A one-dimensional atom A₂BC with contact forces

The real line holds two bosons A of mass 1 and charge −1, one particle B of mass 3 and charge −1 and a fixed centre C of charge 6. H = Σpᵢ²/2mᵢ + Σgᵢⱼδ(xᵢ − xⱼ) over six pairs (ħ = 1), with the charges' products g(AA) = 1, g(AB) = 1, g(AC) = −6 and g(BC) = −6. Is A₂BC stable, and where is the bottom E of its spectrum?

Decimal bounds, including those on the margin of stability, are rounded outwards (lower ones down, upper ones up). Percentages come from the printed bounds.

A pair of reduced mass μ has the cusp exp(−κ|x|), with κ = −μg: κ(AA) = −1 × 1/2 = −1/2, κ(AB) = −1 × 3/4 = −3/4, κ(AC) = 6 × 1 = 6 and κ(BC) = 6 × 3 = 18. So AC is bound at −½ × 6 × 6 = −18 and BC is bound at −½ × 18 × 6 = −54.

Share each particle's kinetic energy equally among its attractive pairs (one for A, one for B), which then have reduced masses μ(AC) = 1 and μ(BC) = 3. Dropping the AA and AB repulsion leaves E ≥ −Σμg²/2 = −90.

Barta: E is at least the least Hψ/ψ of any positive ψ. The product ψ of the six cusps cancels every δ, and decays in each gap at the rate a = Σκ of the pairs spanning it. With vᵢ = −∂ᵢ ln ψ/mᵢ, the six orderings up to reflection have
ordering | a | v | Hψ/ψ = −Σ½mv² | probability, rounded to sum to 1
AABC | 19/4, 21/2, 30 | −19/4, −23/4, −13/2, 0 | −361/32 − 529/32 − 507/8 = −1459/16 | 0.1395
AACB | 19/4, 21/2, 33/2 | −19/4, −23/4, 0, 11/2 | −361/32 − 529/32 − 363/8 = −1171/16 | 0.2537
ABAC | 19/4, 91/4, 30 | −19/4, −6, −29/4, 0 | −361/32 − 54 − 841/32 = −1465/16 | 0.0644
ABCA | 19/4, 91/4, 19/4 | −19/4, −6, 0, 19/4 | −361/32 − 54 − 361/32 = −1225/16 | 0.4067
ACAB | 19/4, 91/4, 33/2 | −19/4, 0, 25/4, 11/2 | −361/32 − 625/32 − 363/8 = −1219/16 | 0.1171
BAAC | 33/2, 91/4, 30 | −11/2, −25/4, −29/4, 0 | −363/8 − 625/32 − 841/32 = −1459/16 | 0.0186
The least value, in ABAC, proves E ≥ −1465/16 = −91.5625. The probabilities go as 1/Πa, and averaging with their unrounded values gives E ≤ −78.9401.

The v need not be a gradient. Squaring ∂ᵢ + mᵢvᵢ proves E ≥ −max Σ½mv² whenever the separation speeds of two neighbours, before and after their exchange, add up to at least −2g: −2 for AA, −2 for AB, 12 for AC and 12 for BC. The centre C keeps v = 0. The optimum rounds to this, with v reversed and negated in mirror images.
ordering | v | Σ½mv²
AABC | −4.32, −5.32, −6.1, 0 | 79.2974
AACB | −4.66, −5.66, 0, 5.9 | 79.0906
ABAC | −4.35, −5.57, −6.79, 0 | 79.05065
ABCA | −4.81, −6, 0, 5.21 | 79.1401
ACAB | −5.15, 0, 6.34, 5.53 | 79.2304
BAAC | −5.07, −5.85, −6.85, 0 | 79.12985
In ABCA, for instance, AB has −1.19 − 0.81 = −2 with BACA, BC has 6 + 6 = 12 with ACBA and CA has 5.21 + 6.79 = 12 with ABAC. Hence E ≥ −79.2974.

For an upper bound, let the rate in a gap depend freely on the two groups that it separates: a = 4.9 for A–ABC, 16.9 for B–A₂C, 29.3 for C–A₂B, 10.5 for A₂–BC and 22.8 for AB–AC.
ordering | probability | v | Σ½mv² | contacts Σga
AABC | 0.1453 | −4.9, −5.6, −94/15, 0 | 86.59 | 4.9 + 10.5 − 175.8 = −160.4
AACB | 0.2520 | −4.9, −5.6, 0, 169/30 | 75.29 | 4.9 − 63 − 101.4 = −159.5
ABAC | 0.0669 | −4.9, −179/30, −6.5, 0 | 86.53 | 4.9 + 22.8 − 175.8 = −148.1
ABCA | 0.4003 | −4.9, −179/30, 0, 4.9 | 77.41 | 4.9 − 136.8 − 29.4 = −161.3
ACAB | 0.1161 | −4.9, 0, 5.9, 169/30 | 77.01 | −29.4 − 136.8 + 16.9 = −149.3
BAAC | 0.0194 | −169/30, −5.9, −6.5, 0 | 86.13 | 16.9 + 22.8 − 175.8 = −136.1
The unrounded entries give E ≤ −79.0065, and sums of 3, 8 and 24 such functions, with identical particles told apart and then symmetrized, give −79.0237, −79.0598 and −79.0703 (1.1 s).

Against E ≤ −79.0703, relative gaps are 14% for shared kinetic energy, 16% for Barta and 0.11% for the unrounded v, whose bound is −79.1561 (20 ms). Dropping the AA repulsion lowers that to −81.625. Dropping the AB repulsion lowers that to −87.184. Uncertified, the optimum's multipliers (and the trial state) give probability 0.387 (0.396) to ABCA, 0.250 (0.251) to AACB and 0.158 (0.151) to AABC, the trial state's three likeliest orderings, while ⟨δ⟩ is 2.28 (2.34) for AA, 3.70 (3.76) for AB, 5.17 (5.17) for AC and 17.66 (17.67) for BC.

The same bound on the fragments gives thresholds of at least −67.8047 for A + ABC, −54 for A₂ + BC, at least −33.1877 for B + A₂C, −18 for AB + AC and 0 for C + A₂B. So A₂BC is stable, by at least 11.2656, or about 14% of |E|.